Saturation field of competing exchange on the triangle-decorated Shastry–Sutherland lattice, J = (0.6, −1, 1, 1, 1)

Spins 1/2 sit on the infinite Shastry–Sutherland lattice with an extra site joined to both ends of every bond. Its 2D cell has 14 sites (A1 to A4, B1 to B8, C1, C2), and A2(0,1) is A2 shifted by (0,1) cells. Each cell's 30 bonds form five symmetry classes:
class 1, J₁ = 0.6: A1–A2, A1–A2(0,1), A1–A3, A1–A3(−1,0), A2–A4, A2–A4(−1,0), A3–A4, A3–A4(0,1) (original bonds, making a connected net)
class 2, J₂ = −1: A1–B2, A1–B3, A2–B1, A2–B5, A3–B7, A3–B8, A4–B4(1,0), A4–B6 (making three-site paths)
class 3, J₃ = 1: A1–B5, A1–B8, A2–B3(0,−1), A2–B4, A3–B2(1,0), A3–B6(0,1), A4–B1, A4–B7 (making three-site paths)
class 4, J₄ = 1: A1–A4(−1,1), A2–A3 (original bonds, making dimers)
class 5, J₅ = 1: A1–C2, A2–C1, A3–C1, A4–C2(1,−1) (making three-site paths)
H = Σ J Sᵢ·Sⱼ − h Σ Sᶻᵢ counts each bond once, with ħ = 1. Bound h*, the least h at which the fully polarized state is a ground state.

Bounds are rounded outwards (lower ones down, upper ones up). Gaps come from the printed bounds.

Let p₁, p₂, p₃, p₄, p₅ average the singlet projector Π = 1/4 − S·S by class, and n average ν = 1/2 − Sᶻ. A cell's energy exceeds the polarized state's by −4.8 p₁ + 8p₂ − 8p₃ − 2p₄ − 4p₅ + 14hn. Since 0 ≤ Πᵢⱼ ≤ νᵢ + νⱼ, and the antiferromagnetic couplings sum to 6.4 at A1, 1 at B1 and 2 at C1, h* ≤ 6.4.

Give a magnon, or one flipped spin, the amplitudes u = 7, −7, −7, 7, −2, 2, 2, 2, −2, 2, −2, −2, 3, −3 on A1, A2, A3, A4, B1, B2, B3, B4, B5, B6, B7, B8, C1, C2 in every cell. A bond's Π is then (Δu)²/2, and by class Σ(Δu)² is 8 × 14² = 1568, 8 × 5² = 200, 8 × 9² = 648, 0 and 4 × 10² = 400. So h* ≥ (0.6 × 1568 − 200 + 648 + 400)/(2 × 246) = 2236/615 > 3.635.

This optimized state lies below the polarized one for h under its entry, by interval arithmetic.
state | h* ≥
one magnon, with Bloch phases (12°, 48°) per cell | 3.644
A search for compact bound states of two, three or four magnons found none that beats one magnon.

Spread the coefficients of −4.8 p₁ + 8p₂ − 8p₃ − 2p₄ − 4p₅ + 14hn over a cluster to make an operator W, perhaps with added terms whose weights cancel over equivalent places. If W ≥ 0, then summing its symmetry copies shows that no state lies below the polarized one, so h* ≤ h. Here is one of 12 clusters tried with tuned weights, the best trade-off of bound and simplicity in its size range:
I, a class-1 bond with five of its 16 neighbours: A1, A2, A3, B8, C1, A4, B1
The table has the best h at which a search by Newton's method certified each, to 0.001, with the number of free weights in brackets.
cluster | sites | equal weights | tuned weights | added pair terms | added three-site terms | gap relative to 3.644 | seconds
I | 7 | 4.078 | 3.645 (2) | 3.645 (4) | 3.645 (10) | 0.027% | 1

At h = 3.65, number the sites of I from 1 to 7 and share out these weights evenly:
Π, class 1, total −4.8: −2.9 over 1–2, 3–6; −1.9 over 1–3, 2–6
Π, class 2, total 8: 8 over 2–7, 3–4
Π, class 3, total −8: −8 over 1–4, 6–7
Π, class 4, total −2: −2 over 2–3
Π, class 5, total −4: −4 over 2–5, 3–5
ν, A sites, total 14.6: 9.6 over 1, 6; 5 over 2, 3
ν, B sites, total 29.2: 29.2 over 4, 7
ν, C sites, total 7.3: 7.3 over 5
With 1 to 6 flipped spins, W's lowest levels are 0.0043, 1.3, 4.8, 10, 20, 36, and no other sector of flipped spins goes below the least of them. Interval Cholesky factorization proves W ≥ 0.0042 outside the polarized state, where it vanishes, so h* ≤ 3.65. The table's 3.645 comes from a separate certificate at that h, with the weights tuned to seven decimals.

The best upper bound is the table's entry for I with tuned weights, whose certificate isn't printed. So 3.644 ≤ h* ≤ 3.645. The two sides are only 0.001 apart.